Choosing operators to bound an observable: two C–S π bonds and two lone pairs of the singlet [C]=S

The singlet CS (SMILES [C]=S). It lies along z. Bond lengths in Å: C–S 1.52. We keep 8 electrons in 6 localized RHF/cc-pVTZ orbitals, and freeze the other 14. Filled in the mean field: 1 = sp(S), 2 = sp(C), 3 = πx(C–S), 4 = πy(C–S). Empty: 5 = πx*(C–S), 6 = πy*(C–S).

Let a_p and b_p remove an up and a down electron from orbital p, and E_pq = a_p†a_q + b_p†b_q. Then H = Σ h_pq E_pq + ½ Σ (pq|rs) (E_pq E_rs − δ_qr E_ps) is defined by these rounded integrals, with h_pq = h_qp and (pq|rs) = (qp|rs) = (rs|pq). Any others are set to zero. That can drop small repulsion integrals, apart from their mean field, which we add to h. With that and the rounding, this H is only a model of the active space. Energies are in millihartree.
h11 = −3258, h22 = −2884, h33 = −3038, h44 = −3038, h55 = −2808, h66 = −2808, h12 = 62, h35 = −22, h46 = −22
(11|11) = 575, (11|22) = 218, (11|33) = 400, (11|44) = 400, (11|55) = 321, (11|66) = 321, (22|22) = 640, (22|33) = 323, (22|44) = 323, (22|55) = 487, (22|66) = 487, (33|33) = 431, (33|44) = 392, (33|55) = 396, (33|66) = 370, (44|44) = 431, (44|55) = 370, (44|66) = 396, (55|55) = 497, (55|66) = 453, (66|66) = 497
(13|13) = 53, (14|14) = 53, (15|15) = 33, (16|16) = 33, (23|23) = 16, (24|24) = 16, (25|25) = 73, (26|26) = 73, (34|34) = 20, (35|35) = 98, (36|36) = 10, (45|45) = 10, (46|46) = 98, (56|56) = 22
(11|12) = 2, (11|35) = −99, (11|46) = −99, (22|12) = −5, (22|35) = 127, (22|46) = 127, (33|12) = −9, (33|35) = −21, (33|46) = −13, (44|12) = −9, (44|35) = −13, (44|46) = −21, (55|12) = −9, (55|35) = 80, (55|46) = 68, (66|12) = −9, (66|35) = 68, (66|46) = 80
(12|35) = −2, (12|46) = −2, (13|15) = −41, (13|25) = 6, (14|16) = −41, (14|26) = 6, (15|23) = −2, (15|25) = −10, (16|24) = −2, (16|26) = −10, (23|25) = 33, (24|26) = 33, (34|36) = −4, (34|45) = −4, (34|56) = 13, (35|46) = 78, (36|45) = 10, (36|56) = 6, (45|56) = 6

E₀ is the lowest energy of this finite-basis H for 8 electrons with total spin 0. ⟨H⟩ is linear in the moments γ_pq = ⟨E_pq⟩ and Γ(pq|rs) = ⟨E_pq E_rs⟩ − δ_qr γ_ps, the spin-free one- and two-electron reduced density matrices (RDMs). As H is real, we can take the state to be real, with γ_pq = γ_qp and Γ(pq|rs) = Γ(rs|pq) = Γ(qp|sr). Minimizing ⟨H⟩ over all values of the moments that meet a chosen set of necessary conditions is a semidefinite program, and gives a lower bound (the variational 2-RDM method, or bootstrap).

Our operators are the excitations E_pq, the triplet excitations M_pq = √6 b_p†a_q, the singlet pairs S_pq = b_q a_p + b_p a_q, the triplet pairs T_pq = √6 a_q a_p, the hole pairs S† and T†, and c_p = √2 a_p and c†. The square roots only clear fractions. Averaging a state over all directions of its spin leaves γ and Γ unchanged, so we always do so, for trial states too. Then γ and Γ determine the averages of our operators' products. Normal ordering gives
⟨E_pq†E_rs⟩ = δ_pr γ_qs + Γ(qp|rs)
⟨M_pq†M_rs⟩ = 3δ_pr γ_qs − Γ(qp|rs) − 2Γ(qs|rp)
⟨S_pq†S_rs⟩ = Γ(pr|qs) + Γ(ps|qr)
⟨T_pq†T_rs⟩ = Γ(pr|qs) − Γ(ps|qr)
For holes, add 2δ_pq w_rs + 2δ_rs w_pq − δ_ps w_rq − δ_rq w_ps to each Γ(pq|rs), where w = δ − γ.

The N-representability conditions that we impose are:
- Sum rules, two for the number of electrons and one for the total spin: Σ γ_pp = 8, Σ_r Γ(pq|rr) = 7γ_pq and Σ_r Γ(pr|rq) = −2γ_pq.
- Box bounds: 0 ≤ γ_pp ≤ 2, 0 ≤ Γ(pp|qq) ≤ 4, and any other γ is within ±1 and Γ within ±2.
- ⟨A†A⟩ ≥ 0 for each single operator A above.
- The square O†O has ⟨O†O⟩ ≥ 0 for every real combination O of the operators in a chosen basis, so that their moment matrix ⟨A†B⟩ is positive semidefinite. It has a block for each type of operator, and the constant 1 counts as type E. Complete blocks give the P (S, T), Q (S†, T†) and G (E, M) conditions.

This H is small enough to diagonalize, so we do that first. To make a trial state, we take the main kets of the exact lowest state, and optimize and round their amplitudes. This trial state, which we don't normalize, gives an upper bound. In its kets, pq creates the singlet pair a_p†b_q† + a_q†b_p†, and pp creates a_p†b_p†.
ψ = 200|11 22 33 44⟩ − 23|11 22 33 66⟩ − 23|11 22 44 55⟩ − 19|11 33 44 55⟩ − 19|11 33 44 66⟩ − 13|11 22 35 46⟩ + 6|11 22 33 46⟩ + 6|11 22 35 44⟩ + 5|11 22 35 66⟩ + 5|11 22 46 55⟩ + 4|11 22 34 56⟩ − 3|11 33 46 55⟩ + 3|11 33 55 66⟩ − 3|11 35 44 66⟩ + 3|11 44 55 66⟩ − 3|22 33 44 55⟩ − 3|22 33 44 66⟩
Its energy is U ≈ −14511.127, and its correlation energy, counted from its first ket, is 60. The orbitals hold 2.00, 1.96, 1.95, 1.95, 0.07 and 0.07 electrons. By the gap we mean U minus the lower bound, and by a gain or loss a rise or fall of the lower bound. We also solve with complete blocks beforehand, and use that bound and E₀ to judge our progress and decide when to stop.

We want to bound X = γ22 in the lowest state with this number and spin. It is the number of electrons in orbital 2, and is 1.964 in ψ. That lowest state has ⟨H⟩ ≤ U, so we add that to the conditions, and find the least and the greatest X that they allow. We start from the 110 operators that come nearest to annihilating ψ, add 3 by a greedy search for the energy's bound, and drop 65 that add little to it. That gives this basis:
Block E: E34, E35, E43, E45, E46, E53, E56, E65, E66
Block M: M12, M15, M32, M35, M44, M46, M55, M66
Block S†: all but S56†
Block T†: all but T24†, T26†, T35† and T56†

We first find the interval that complete blocks allow, so that we can stop if ours gets nearly as narrow. At each step we look for single operators or groups of up to three that would rule out the solution at either end, and shortlist them by cheap estimates that use ψ. We try each candidate by solving for both ends again, and keep the one that narrows the interval most per operator. Those that we show or work through are picked afterwards: the winner, the best for each end and for the energy, and a sample that favours the better ones. We give each with the lowest eigenvalue that its block would have at each end's solution, and with what it would gain for the energy's own lower bound. The ends are rounded outwards, and their rises and falls follow from the rounded ends. Choices are made before rounding, and ties or very near ties are broken arbitrarily. Gains, losses and computed bounds follow from the rounded gaps, so a very small gain or loss shows as zero. Moments, matrix entries, weights and other diagnostics are each rounded from unrounded values, so they can disagree in the last digits, or show as zero when small. Numbers are computed in floating point unless they are called proved. Proved bounds are also rounded outwards, and the proof rounds U up. By the minimizer we mean the optimal moments, taken near their analytic centre if they aren't unique.

Step 1. Now 1.095 ≤ X ≤ 2.000, and the gap is 117.3. We try 25 candidates, and show 6.
The solution with the greatest X has Γ(34|63) = −0.50 (−0.04 in ψ; coefficient −8 in ⟨H⟩, counting every term with this moment) and Γ(45|56) = −0.42 (0.01 in ψ; coefficient 12 in ⟨H⟩). For A = M33, B = M46, C = M55 and D = M66,
⟨A†A⟩ = 3γ33 − 3Γ(33|33) = 0.853
⟨A†B⟩ = −Γ(33|46) − 2Γ(34|63) = 0.204, ⟨B†B⟩ = 3γ66 − 2Γ(44|66) − Γ(46|64) = 1.169
⟨A†C⟩ = −Γ(33|55) − 2Γ(35|53) = −0.508, ⟨B†C⟩ = −2Γ(45|56) − Γ(46|55) = 0.661, ⟨C†C⟩ = 3γ55 − 3Γ(55|55) = 1.56
⟨A†D⟩ = −Γ(33|66) − 2Γ(36|63) = −0.262, ⟨B†D⟩ = −3Γ(46|66) = 0.394, ⟨C†D⟩ = −Γ(55|66) − 2Γ(56|65) = −0.381, ⟨D†D⟩ = 3γ66 − 3Γ(66|66) = 1.12
So O = A − B + 0.9C + 0.9D has ⟨O†O⟩ = −0.12, against 0.075 in ψ.
add | eigenvalue at the least X | at the greatest | rise of the least X | fall of the greatest | gain for the energy
E64 | −0.43 | −0.36 | 0.148 | 0.000 | 34.0
M33 | −0.00090 | −0.15 | 0.000 | 0.000 | 0.5
M36, M54 | −2.2 | −2.4 | 0.227 | 0.000 | 46.5
M53 | −2.6 | −2.6 | 0.170 | 0.000 | 35.1
M64 | −3.6 | −3.0 | 0.202 | 0.000 | 46.6
S56† | −2.7 | −2.2 | 0.328 | 0.000 | 50.7
We keep S56†, which puts a singlet pair into πx*(C–S) and πy*(C–S).

Step 2. Now 1.423 ≤ X ≤ 2.000, and the gap is 66.6. We try 25 candidates, and show 7.
The solution with the least X has Γ(35|46) = −0.82 (−0.27 in ψ; coefficient 156 in ⟨H⟩), Γ(35|53) = −0.37 (0.00 in ψ; coefficient 98 in ⟨H⟩), γ44 = 1.63, γ55 = 0.46 and Γ(46|64) = −0.11. For O = E35 + 0.5 E64,
⟨O†O⟩ = [γ55 + Γ(35|53)] + 0.25[γ44 + Γ(46|64)] + Γ(35|46) = 0.09 + 0.38 − 0.82 = −0.35, against 0.29 in ψ.
add | at the least | at the greatest | rise | fall | energy
E22, E33, E64 | −0.84 | −0.82 | 0.393 | 0.000 | 48.6
E22, E44 | −0.64 | −0.45 | 0.203 | 0.000 | 15.3
E33 | −0.062 | −0.30 | 0.018 | 0.000 | 8.1
E64 | −0.37 | −0.31 | 0.182 | 0.000 | 29.6
M45, M65 | −1.0 | 0.014 | 0.019 | 0.000 | 0.6
M64 | −0.22 | −0.093 | 0.011 | 0.000 | 1.2
T24† | −0.11 | −0.36 | 0.003 | 0.000 | 0.2
We keep E64, which moves an electron from πy(C–S) to πy*(C–S).

Step 3. Now 1.605 ≤ X ≤ 2.000, and the gap is 37.0. We try 26 candidates, and show 9.
The solution with the least X has γ55 = 0.41 (0.07 in ψ) and Γ(46|55) = 0.83 (−0.02 in ψ; coefficient 136 in ⟨H⟩). For A = T34†, B = T45† and C = T56†,
⟨A†A⟩ = 6 − 3γ33 − 3γ44 + Γ(33|44) − Γ(34|43) = 0.15
⟨A†B⟩ = 3γ35 + Γ(34|45) − Γ(35|44) = −0.13, ⟨B†B⟩ = 6 − 3γ44 − 3γ55 + Γ(44|55) − Γ(45|54) = 0.11
⟨A†C⟩ = Γ(35|46) − Γ(36|45) = −1.24, ⟨B†C⟩ = 3γ46 + Γ(45|56) − Γ(46|55) = −1.20, ⟨C†C⟩ = 6 − 3γ55 − 3γ66 + Γ(55|66) − Γ(56|65) = 4.20
So O = A + B + 0.5C has ⟨O†O⟩ = −1.4, against 1.2 in ψ.
add | at the least | at the greatest | rise | fall | energy
E33 | −0.039 | −0.45 | 0.010 | 0.000 | 7.8
E44, E55 | −1.0 | −0.58 | 0.113 | 0.000 | 10.6
E55 | −1.0 | −0.21 | 0.088 | 0.000 | 2.7
M24, M26 | −0.50 | −0.22 | 0.020 | 0.000 | 0.0
M45, M65 | −1.2 | −0.21 | 0.051 | 0.000 | 0.0
M53 | −0.14 | −0.0021 | 0.007 | 0.000 | 0.0
T26† | −0.11 | −0.34 | 0.003 | 0.000 | 0.4
T35† | −0.21 | −0.49 | 0.008 | 0.000 | 0.9
T56† | −0.62 | −0.054 | 0.070 | 0.000 | 1.0
We keep E55, which counts the electrons in πx*(C–S).

Step 4. Now 1.693 ≤ X ≤ 2.000, and the gap is 34.3. We try 26 candidates, and show 5.
The solution with the least X has Γ(33|46) = 0.64 (0.09 in ψ; coefficient −26 in ⟨H⟩), Γ(46|64) = −0.19 (0.00 in ψ; coefficient 98 in ⟨H⟩), Γ(35|46) = −0.55 (−0.27 in ψ; coefficient 156 in ⟨H⟩), γ33 = 1.82, γ66 = 0.39, Γ(33|33) = 1.73, Γ(33|35) = 0.28 and Γ(35|53) = −0.04. For O = E46 + 0.3 E53 − 0.2 E33,
⟨O†O⟩ = [γ66 + Γ(46|64)] + 0.09[γ33 + Γ(35|53)] + 0.04[γ33 + Γ(33|33)] + 0.6Γ(35|46) − 0.4Γ(33|46) − 0.12Γ(33|35) = 0.200 + 0.160 + 0.142 − 0.330 − 0.256 − 0.034 = −0.118, against 0.20 in ψ.
add | at the least | at the greatest | rise | fall | energy
E24, E26 | 0 | −0.30 | 0.000 | 0.000 | 0.5
E33 | −0.27 | −0.43 | 0.026 | 0.000 | 8.5
E44 | −0.25 | −0.40 | 0.025 | 0.000 | 7.9
S55, S66 | −0.27 | −0.055 | 0.000 | 0.000 | 0.0
T56† | −0.013 | −0.017 | 0.002 | 0.000 | 0.5
We keep E33, which counts the electrons in πx(C–S).

Step 5. Now 1.719 ≤ X ≤ 2.000, and the gap is 25.81. We try 23 candidates, and show 5.
The solution with the least X has Γ(22|46) = −0.21 (0.06 in ψ; coefficient 254 in ⟨H⟩) and Γ(35|46) = −0.54 (−0.27 in ψ; coefficient 156 in ⟨H⟩). For A = E46, B = E22, C = E33 and D = E53,
⟨A†A⟩ = γ66 + Γ(46|64) = 0.18
⟨A†B⟩ = Γ(22|46) = −0.21, ⟨B†B⟩ = γ22 + Γ(22|22) = 3.43
⟨A†C⟩ = Γ(33|46) = 0.07, ⟨B†C⟩ = Γ(22|33) = 3.26, ⟨C†C⟩ = γ33 + Γ(33|33) = 3.64
⟨A†D⟩ = Γ(35|46) = −0.54, ⟨B†D⟩ = Γ(22|35) = −0.16, ⟨C†D⟩ = Γ(33|35) = 0.04, ⟨D†D⟩ = γ33 + Γ(35|53) = 1.84
So O = A + 0.5B − 0.4C + 0.3D has ⟨O†O⟩ = −0.17, against 0.15 in ψ.
add | at the least | at the greatest | rise | fall | energy
1 | −0.057 | −0.082 | 0.076 | 0.000 | 8.13
E22 | −0.22 | −0.27 | 0.121 | 0.000 | 13.00
E63 | −0.065 | −0.042 | 0.005 | 0.000 | 0.44
M21 | −0.010 | −0.056 | 0.000 | 0.000 | 0.25
T35† | −0.24 | −0.30 | 0.007 | 0.000 | 0.74
We keep E22, which counts the electrons in sp(C).

Step 6. Now 1.840 ≤ X ≤ 2.000, and the gap is 12.81. We try 26 candidates, and show 9.
The solution with the least X has Γ(45|54) = −0.144 (−0.06 in ψ; coefficient 10 in ⟨H⟩), Γ(36|45) = 0.21 (0.08 in ψ; coefficient 20 in ⟨H⟩), γ33 = 1.93, γ55 = 0.150 and Γ(36|63) = −0.15. For O = E45 − 0.1 E63,
⟨O†O⟩ = [γ55 + Γ(45|54)] + 0.01[γ33 + Γ(36|63)] − 0.2Γ(36|45) = 0.0060 + 0.0178 − 0.0420 = −0.0182, against 0.010 in ψ.
add | at the least | at the greatest | rise | fall | energy
1 | −0.010 | −0.0022 | 0.011 | 0.001 | 1.91
E11 | −0.014 | −0.0035 | 0.008 | 0.001 | 1.32
E21 | −0.0024 | −0.012 | 0.000 | 0.001 | 0.03
E36 | −0.062 | −0.21 | 0.002 | 0.002 | 1.90
E63 | −0.024 | −0.025 | 0.002 | 0.001 | 0.44
M22 | −0.082 | −0.00092 | 0.012 | 0.000 | 0.40
M36, M65 | −0.072 | −0.60 | 0.000 | 0.001 | 0.96
M53 | −0.034 | −0.044 | 0.001 | 0.001 | 0.53
T56† | −0.064 | −0.023 | 0.015 | 0.001 | 1.36
We keep T56†, which puts a triplet pair into πx*(C–S) and πy*(C–S).

Step 7. Now 1.8552 ≤ X ≤ 1.9990, and the gap is 11.45. We try 26 candidates, and show 9.
The solution with the greatest X has Γ(36|56) = −0.21 (0.00 in ψ; coefficient 12 in ⟨H⟩), γ55 = 0.08, γ66 = 0.06, Γ(36|63) = −0.06 and Γ(56|65) = 0.01. For O = E36 + 0.8 E65,
⟨O†O⟩ = [γ66 + Γ(36|63)] + 0.64[γ55 + Γ(56|65)] + 1.6Γ(36|56) = 0.00 + 0.06 − 0.34 = −0.28, against 0.045 in ψ.
add | at the least | at the greatest | rise | fall | energy
1 | −0.013 | −0.0021 | 0.0079 | 0.0004 | 1.56
E25, E31 | 0 | −0.027 | 0.0000 | 0.0003 | 0.04
E36 | −0.027 | −0.19 | 0.0005 | 0.0018 | 1.51
E44 | −0.046 | −0.013 | 0.0077 | 0.0005 | 1.59
M31 | −0.00010 | −0.0049 | 0.0000 | 0.0001 | 0.09
M36, M65 | 0 | −0.55 | 0.0000 | 0.0008 | 0.73
M56, M65 | −0.49 | −0.044 | 0.0012 | 0.0000 | 0.82
T24† | −0.083 | −0.040 | 0.0037 | 0.0002 | 0.39
T26† | −0.00079 | −0.032 | 0.0000 | 0.0000 | 0.00
We keep the constant.

Step 8. Now 1.8631 ≤ X ≤ 1.9986, and the gap is 9.89. We try 26 candidates, and show 7.
The solution with the least X has Γ(22|44) = 3.62 (3.82 in ψ) and γ66 = 0.14 (0.07 in ψ). For A = T16† and B = T24†,
⟨A†A⟩ = 6 − 3γ11 − 3γ66 + Γ(11|66) − Γ(16|61) = 0.01
⟨A†B⟩ = Γ(12|64) − Γ(14|62) = 0.08, ⟨B†B⟩ = 6 − 3γ22 − 3γ44 + Γ(22|44) − Γ(24|42) = 0.01
So O = A − B has ⟨O†O⟩ = −0.14, against 0.004 in ψ.
add | at the least | at the greatest | rise | fall | energy
E11 | −0.00049 | −0.0016 | 0.0002 | 0.0002 | 0.12
E36 | −0.055 | −0.18 | 0.0015 | 0.0023 | 1.59
E44 | −0.0039 | −0.0065 | 0.0002 | 0.0002 | 0.12
M22 | −0.058 | −0.0016 | 0.0078 | 0.0001 | 0.64
M36, M56, M65 | −0.41 | −0.52 | 0.0018 | 0.0014 | 1.42
S55, S66 | −0.19 | −0.057 | 0.0006 | 0.0001 | 0.37
T24† | −0.070 | −0.029 | 0.0035 | 0.0001 | 0.37
We keep M22, which flips the spin in sp(C).

Step 9. Now 1.8709 ≤ X ≤ 1.9985, and the gap is 9.25. We try 25 candidates, and show 6.
The solution with the least X has Γ(56|56) = −0.14 (0.02 in ψ; coefficient 22 in ⟨H⟩), Γ(36|56) = −0.11 (0.00 in ψ; coefficient 12 in ⟨H⟩), Γ(33|55) = 0.15, Γ(35|53) = −0.04, Γ(35|55) = −0.01, Γ(55|55) = 0.04 and Γ(66|66) = 0.05. For O = S66 + 0.8 S55 + 0.6 S35,
⟨O†O⟩ = 2Γ(66|66) + 1.28Γ(55|55) + 0.36[Γ(33|55) + Γ(35|53)] + 3.2Γ(56|56) + 2.4Γ(36|56) + 1.92Γ(35|55) = 0.10 + 0.05 + 0.04 − 0.45 − 0.26 − 0.02 = −0.54, against 0.20 in ψ.
add | at the least | at the greatest | rise | fall | energy
E36 | −0.082 | −0.18 | 0.0031 | 0.0024 | 1.56
E63 | −0.0020 | −0.012 | 0.0001 | 0.0004 | 0.05
M21 | −0.012 | −0.0093 | 0.0039 | 0.0004 | 0.82
M23 | −0.010 | −0.0042 | 0.0012 | 0.0001 | 0.28
M64 | −0.019 | −0.015 | 0.0025 | 0.0001 | 0.24
S35, S55, S66 | −0.27 | −0.37 | 0.0021 | 0.0019 | 1.34
We keep E36, which moves an electron from πy*(C–S) to πx(C–S).

Step 10. Now 1.8740 ≤ X ≤ 1.9961, and the gap is 7.69. We try 25 candidates, and show 9.
The solution with the greatest X has γ22 = 1.996 (1.964 in ψ). For A = T26† and B = T16†,
⟨A†A⟩ = 6 − 3γ22 − 3γ66 + Γ(22|66) − Γ(26|62) = 0
⟨A†B⟩ = −3γ12 + Γ(12|66) − Γ(16|62) = −0.023, ⟨B†B⟩ = 6 − 3γ11 − 3γ66 + Γ(11|66) − Γ(16|61) = 0.009
So O = A + 0.8B has ⟨O†O⟩ = −0.031, against 0.052 in ψ.
add | at the least | at the greatest | rise | fall | energy
M21 | −0.012 | −0.012 | 0.0040 | 0.0013 | 0.82
M23 | −0.0068 | −0.0053 | 0.0010 | 0.0002 | 0.20
M25 | −0.0027 | −0.0034 | 0.0005 | 0.0001 | 0.10
M33 | −0.0039 | −0.0049 | 0.0031 | 0.0010 | 0.63
M64 | −0.021 | −0.018 | 0.0035 | 0.0002 | 0.33
S22, S55, S66 | −0.31 | −0.029 | 0.0037 | 0.0001 | 0.26
T24† | −0.046 | −0.020 | 0.0023 | 0.0001 | 0.15
T26† | −0.00047 | −0.020 | 0.0000 | 0.0000 | 0.00
T35† | −0.084 | −0.10 | 0.0040 | 0.0010 | 0.65
We keep M21, which moves an electron from sp(S) to sp(C) and flips its spin.

Step 11. Now 1.8780 ≤ X ≤ 1.9948, and the gap is 6.87. We try 25 candidates, and show 10.
The solution with the least X has γ22 = 1.878 (1.96 in ψ), Γ(12|64) = 0.030 (0.000 in ψ; coefficient −4 in ⟨H⟩), Γ(46|64) = −0.045 (0.00 in ψ; coefficient 98 in ⟨H⟩), γ55 = 0.123, γ66 = 0.125, Γ(12|21) = −1.874, Γ(12|53) = 0.003, Γ(35|53) = −0.044 and Γ(35|64) = 0.079. For O = E12 − 0.8 E46 + 0.6 E35,
⟨O†O⟩ = [γ22 + Γ(12|21)] + 0.64[γ66 + Γ(46|64)] + 0.36[γ55 + Γ(35|53)] − 1.6Γ(12|64) + 1.2Γ(12|53) − 0.96Γ(35|64) = 0.004 + 0.051 + 0.028 − 0.048 + 0.004 − 0.076 = −0.037, against 0.0095 in ψ.
add | at the least | at the greatest | rise | fall | energy
E12 | −0.023 | −0.020 | 0.0018 | 0.0004 | 0.31
E12, E21 | −0.036 | −0.032 | 0.0020 | 0.0004 | 0.32
E21 | −0.020 | −0.021 | 0.0003 | 0.0003 | 0.07
E63 | −0.00015 | −0.0049 | 0.0000 | 0.0004 | 0.02
M13 | −0.00051 | −0.000043 | 0.0001 | 0.0000 | 0.01
M53 | −0.016 | −0.014 | 0.0033 | 0.0003 | 0.29
M53, M64 | −0.045 | −0.036 | 0.0085 | 0.0011 | 0.95
M64 | −0.023 | −0.036 | 0.0039 | 0.0006 | 0.45
S33, S55, S66 | −0.17 | −0.070 | 0.0015 | 0.0006 | 0.26
T35† | −0.074 | −0.093 | 0.0034 | 0.0012 | 0.57
We keep M53 and M64.

Step 12. Now 1.8865 ≤ X ≤ 1.9937, and the gap is 5.92. We try 23 candidates, and show 9.
The solution with the least X has Γ(36|63) = −0.11 (−0.06 in ψ; coefficient 10 in ⟨H⟩). For A = E36, B = E65 and C = E54,
⟨A†A⟩ = γ66 + Γ(36|63) = 0.0024
⟨A†B⟩ = Γ(36|56) = 0.0141, ⟨B†B⟩ = γ55 + Γ(56|65) = 0.17
⟨A†C⟩ = Γ(36|45) = 0.068, ⟨B†C⟩ = Γ(45|65) = 0.01, ⟨C†C⟩ = γ44 + Γ(45|54) = 1.82
So O = A − 0.1B − 0.04C has ⟨O†O⟩ = −0.0012, against 0.0046 in ψ.
add | at the least | at the greatest | rise | fall | energy
E11 | −0.00061 | −0.00075 | 0.0006 | 0.0003 | 0.12
E21 | −0.0059 | −0.00036 | 0.0003 | 0.0000 | 0.05
E44 | −0.0034 | −0.0038 | 0.0006 | 0.0003 | 0.12
E54 | −0.0022 | −0.0056 | 0.0004 | 0.0003 | 0.09
M25 | −0.0025 | −0.00080 | 0.0005 | 0.0000 | 0.05
S33, S55, S66 | −0.20 | −0.052 | 0.0021 | 0.0004 | 0.29
S55, S66 | −0.16 | 0.0032 | 0.0016 | 0.0000 | 0.14
T24† | −0.010 | −0.00038 | 0.0002 | 0.0000 | 0.02
T35† | −0.075 | −0.083 | 0.0037 | 0.0010 | 0.54
We keep T35†, which puts a triplet pair into πx(C–S) and πx*(C–S).

Step 13. Now 1.8902 ≤ X ≤ 1.9927, and the gap is 5.38. We try 17 candidates, and show 7.
The solution with the least X has Γ(56|56) = −0.11 (0.02 in ψ; coefficient 22 in ⟨H⟩), Γ(22|22) = 1.89, Γ(25|25) = −0.30, Γ(26|26) = −0.30, Γ(55|55) = 0.04 and Γ(66|66) = 0.04. For O = S55 + S66 + 0.3 S22,
⟨O†O⟩ = 2Γ(55|55) + 2Γ(66|66) + 0.18Γ(22|22) + 4Γ(56|56) + 1.2Γ(25|25) + 1.2Γ(26|26) = 0.08 + 0.08 + 0.34 − 0.44 − 0.36 − 0.36 = −0.66, against 0.17 in ψ.
add | at the least | at the greatest | rise | fall | energy
E54 | −0.0021 | −0.0060 | 0.0003 | 0.0004 | 0.10
E54, E63 | −0.0032 | −0.012 | 0.0006 | 0.0010 | 0.20
E63 | −0.0021 | −0.0060 | 0.0003 | 0.0004 | 0.10
M33 | −0.0013 | −0.0020 | 0.0006 | 0.0003 | 0.11
M56, M65 | −0.27 | 0 | 0.0032 | 0.0000 | 0.22
S22, S55, S66 | −0.33 | 0.0056 | 0.0070 | 0.0000 | 0.48
S55, S66 | −0.15 | 0.018 | 0.0027 | 0.0000 | 0.13
We keep S22, S55 and S66.

Step 14. Now 1.8972 ≤ X ≤ 1.9927, and the gap is 4.90. We try 23 candidates, and show 10.
The solution with the least X has Γ(11|44) = 3.876 (3.893 in ψ) and Γ(16|42) = −0.028 (0.000 in ψ; coefficient −4 in ⟨H⟩). For A = T14† and B = T26†,
⟨A†A⟩ = 6 − 3γ11 − 3γ44 + Γ(11|44) − Γ(14|41) = 0.001
⟨A†B⟩ = Γ(12|46) − Γ(16|42) = 0.054, ⟨B†B⟩ = 6 − 3γ22 − 3γ66 + Γ(22|66) − Γ(26|62) = 0.14
So O = A − 0.3B has ⟨O†O⟩ = −0.019, against 0.0046 in ψ.
add | at the least | at the greatest | rise | fall | energy
E14, E16, E24 | −0.0064 | −0.0011 | 0.0001 | 0.0000 | 0.01
E63 | −0.0035 | −0.0060 | 0.0004 | 0.0004 | 0.06
M33 | −0.0014 | −0.0020 | 0.0007 | 0.0003 | 0.10
M43, M56, M65 | 0 | −0.028 | 0.0000 | 0.0003 | 0.00
S11 | −0.0029 | 0.0022 | 0.0000 | 0.0000 | 0.02
S12 | −0.0022 | 0.0043 | 0.0000 | 0.0000 | 0.01
S33, S44 | −0.074 | −0.10 | 0.0022 | 0.0020 | 0.64
S44 | −0.043 | −0.053 | 0.0010 | 0.0010 | 0.31
S46 | −0.010 | −0.011 | 0.0002 | 0.0001 | 0.09
T26† | −0.019 | −0.0030 | 0.0002 | 0.0000 | 0.02
We keep S33 and S44.

We have added 18 operators. We stop here, because little is left to gain in this way. A greedy search for the energy's bound, in which we allow larger groups, would have added the constant, E12, E22, E33, E36, E55, E64, M11, M33, M53, M64, S22, S33, S55, S66, S56†, T35† and T56† instead.
basis | least X | greatest X | energy's gap
chosen for X | 1.899 | 1.991 | 4.26
chosen for the energy | 1.898 | 1.993 | 4.64
complete | 1.902 | 1.990 | 3.89

For a proof, we bound H + fX from below with our basis, where 1/|f| is about the multiplier of the energy condition at each end. The certificates, rounded to rational numbers and verified in exact arithmetic, prove that in every state with this number and spin:
⟨H⟩ + 120X ≥ −14283.20, so ⟨H⟩ ≤ −14511.12 gives X ≥ 1.899.
⟨H⟩ − 400X ≥ −15307.39, so ⟨H⟩ ≤ −14511.12 gives X ≤ 1.991.
So we have proved 1.899 ≤ X ≤ 1.991 in the lowest state of this H with this number and spin. The exact state from our earlier diagonalization has X ≈ 1.962.